Nucleation of superconductivity at a surface in a stepped magnetic field

The linearized Ginzburg–Landau operator H = −∂²/∂x² + (−i∂/∂y − A(x))² acts in the continuum half-plane, with ∂ψ/∂x = 0 at x = 0. The field B = A′ is 0 for 0 < x < 1, 2 for 1 < x < 2.5 and 1 for x > 2.5, and A(0) = 0. Enclose E, the bottom of the spectrum.

Bounds are rounded outwards (lower ones down, upper ones up), and the least values of G and the parabolas' minima are rounded down. Gaps come from the printed numbers.

Here A = 0, 2x − 2 and x + 0.5 in turn. For ψ = e^(iky)f(x), the potential for f is (A − k)², with lowest level E(k).

From above, take f = 55 − 12x − 4x² on 0 < x < 2.5, and 0 elsewhere.
x | ∫f² | ∫f′² | ∫Af² | ∫A²f²
0 to 1 | 34403/15 | 784/3 | 0 | 0
1 to 2.5 | 8523/10 | 1032 | 2727/4 | 59697/70
The best k is ⟨A⟩ ≈ 0.2167, with energy 0.4111 + 0.2711 − 0.0470, so E ≤ 0.636.

At k = 0.2, for any continuous F, expanding ∫(f′ + Ff)² ≥ 0 bounds E(k) by the least of G = F′ − F² + (A − 0.2)².
x | F | G | least
0 to 0.25 | 0.48x | 0.52 − 0.2304x² | 0.505
0.25 to 0.5 | −0.01 + 0.52x | 0.5599 + 0.0104x − 0.2704x² | 0.497
0.5 to 0.75 | −0.05 + 0.6x | 0.6375 + 0.06x − 0.36x² | 0.480
0.75 to 1 | −0.2 + 0.8x | 0.8 + 0.32x − 0.64x² | 0.480
1 to 1.25 | −0.6 + 1.2x | 5.68 − 7.36x + 2.56x² | 0.480
1.25 to 1.5 | −0.85 + 1.4x | 5.5175 − 6.42x + 2.04x² | 0.477
1.5 to 1.75 | −0.91 + 1.44x | 5.4519 − 6.1792x + 1.9264x² | 0.496
1.75 to 2 | −0.84 + 1.4x | 5.5344 − 6.448x + 2.04x² | 0.497
2 to 2.25 | −0.2 + 1.08x | 5.88 − 8.368x + 2.8336x² | 0.478
2.25 to 2.5 | 1.87 + 0.16x | 1.5031 − 9.3984x + 3.9744x² | 0.477
above 2.5 | −0.23 + x | 1.0371 + 1.06x | 3.687
The boundary term has the right sign, as F(0) = 0 ≥ 0, so E(0.2) ≥ 0.477, against an uncertified estimate of 0.559.

Outside −2.5 ≤ k ≤ 5.5, |A − k| ≥ 2.5 for 0 ≤ x ≤ 2.5. Any zero of A − k then has 2.5 magnetic lengths of uniform field on each side. Cut out with Neumann ends, that oscillator starts above 0.98|B|, and the potential is higher everywhere else, so E(k) ≥ 0.98. In between, E(k) − k² is a minimum of functions linear in k, so it's concave and lies above its chords. Fine step potentials bound E(k) at each node:
k | E(k) ≥ | parabola below E back to the last node (rounded) | its minimum
−2.5 | 7.190 | – | –
0 | 0.579 | k² − 0.1444k + 0.5790 | 0.579 at 0
0.2 | 0.558 | k² − 0.3050k + 0.5790 | 0.555 at 0.15
0.7 | 0.789 | k² − 0.4380k + 0.6056 | 0.557 at 0.22
2 | 1.719 | k² − 1.9846k + 1.6882 | 0.703 at 0.99
3.1 | 1.313 | k² − 5.4691k + 8.6572 | 1.179 at 2.73
3.9 | 1.073 | k² − 7.3000k + 14.3330 | 1.010 at 3.65
4.7 | 1.006 | k² − 8.6838k + 19.7296 | 0.877 at 4.34
5.5 | 1.000 | k² − 10.20750k + 26.89125 | 0.842 at 5.10
The weakest stretch, 0 to 0.2, gives E ≥ 0.555.

Finite elements at k = 0.159 give E ≤ 0.557352. Adding nodes where the bound is weakest, with each E(k) bounded to five places:
nodes | weakest k | lower | gap/max abs(B) | seconds
2 | 1.89 | −13 | 6.8 | 0.5
4 | 0.36 | −1.0 | 0.78 | 0.8
7 | 3.12 | 0.465 | 0.046 | 1
11 | 0.16 | 0.557314 | 1.9e-5 | 2
With 11 nodes, the parabolas stay above the unrounded upper bound outside [0.15, 0.2], so any minimizing k lies there.

At k = 0.159, ⟨x⟩ ≈ 0.66, ⟨(A − k)²⟩ ≈ 0.158 and E″ ≈ 1.7, and the regions hold 0.7695, 0.2300 and 4.5e-4 of the state (uncertified). The band dips at least 0.442 below the bulk Landau level 1.